Casimir inequalities for the spin-(1, ½, ½) Heisenberg chain with pendant triangles

Each cell n ∈ ℤ has spins aₙ, bₙ and cₙ of lengths 1, ½ and ½ (ħ = 1), and

H = Σₙ [4 (aₙ·aₙ₊₁ + bₙ·cₙ) + aₙ·bₙ + aₙ·cₙ].

Bound the ground-state energy per cell, e, in exact rationals by adding angular momenta.

Bounds are rounded outwards (lower ones down, upper ones up). The gap and percentages come from the printed bounds, and the one after “at most” is rounded up.

Averaged over n, let x = ⟨aₙ·aₙ₊₁⟩, y = ⟨aₙ·bₙ + aₙ·cₙ⟩/2 and z = ⟨bₙ·cₙ⟩, so that e = 4x + 2y + 4z. A block here is two groups of spins, with one coupling inside each and one between them. The pairs in a group of total length A add up to [A(A + 1) − Σs(s + 1)]/2, and groups of lengths A ≥ B have a scalar product in [−B(A + 1), AB]. A block's lowest level, averaged over its images under the lattice's symmetries, is a linear inequality on the means, and a linear program combines these.

Single bonds give x ≥ −2, y ≥ −1 and z ≥ −3/4, so e ≥ −8 − 2 − 3 = −13.

Blocks of three spins:
- a₂·(a₁ + a₃) ≥ −1×(2 + 1), so x ≥ −3/2 (the last optimum had −2).
- With b₁ + c₁ of length 0 or 1, a₁·(b₁ + c₁) + 2 b₁·c₁ is at least 0 − 3/2 = −3/2 or −2 + 1/2 = −3/2, so y + z ≥ −3/4 (was −7/4).
Then e = 4x + 2(y + z) + 2z ≥ −6 − 3/2 − 3/2 = −9. An optimal point is x = −3/2, y = 0, z = −3/4. Such blocks of four, five or six gain nothing in x, y and z alone.

All two-group blocks of up to six among seven consecutive spins (ordered a₁, b₁, c₁, a₂, …), with 10 unknowns, stay at −9.

From above, take products of blocks in which two groups at full length are coupled to their least total spin. The projection theorem gives the moments, and a bond between blocks has their product. Periods of 1, 2 and 3 cells were searched.
- Single spins, repeated every two cells: point a₁, c₁, b₂ up and b₁, a₂, c₂ down. Then x = −1, y = (−2×1/2 + 2×1/2)/4 = 0 and z = −1/4, so e ≤ −5.
- Pairs, repeated every two cells: couple b₁ with c₁ to a singlet, so that ⟨b₁·c₁⟩ = −3/4; likewise b₂ with c₂; point a₁ up and a₂ down. Then x = −1, y = 0 and z = −3/4, so e ≤ −7.
- Up to five spins: nothing lower was found.

Numerically, locally translation-invariant density matrices on 9 spins certify e ≥ −9.00001 (0.6 s for the best cluster tried), and a matrix-product state of bond dimension 32 certifies e ≤ −8.605 (2 s). The gap between the rational bounds −9 and −7 is 2.00, about 23% of |e| ≈ 8.605. By the numerical bounds, the rational lower bound's own error is at most 20% of that gap.

The matrix-product state has x = −1.401, y = 0.000 and z = −0.750 (uncertified). Its excess over −9, which includes its own error, is the sum of each inequality's slack times its multiplier:

inequality | slack | multiplier | product
x ≥ −3/2 | 0.099 | 4 | 0.396
y + z ≥ −3/4 | 0.000 | 2 | 0.000
z ≥ −3/4 | 0.000 | 2 | 0.000

These products, from the rounded means, add up to 0.396.

With coupling J on the x and z bonds, e = Jx + 2y + Jz. Other blocks then matter too:
- a₁·(b₁ + c₁ + a₂) ≥ −1×(2 + 1), so x + 2y ≥ −3.
- a₂·(a₁ + b₂ + c₂ + a₃) ≥ −1×(3 + 1), so x + y ≥ −2.

J | optimal x, y, z | e ≥
0 to 1 | −1, −1, 1/4 | −2 − (3/4)J
1 to 2 | −3/2, −1/2, −1/4 | −1 − (7/4)J
2 to 8 | −3/2, 0, −3/4 | −(9/4)J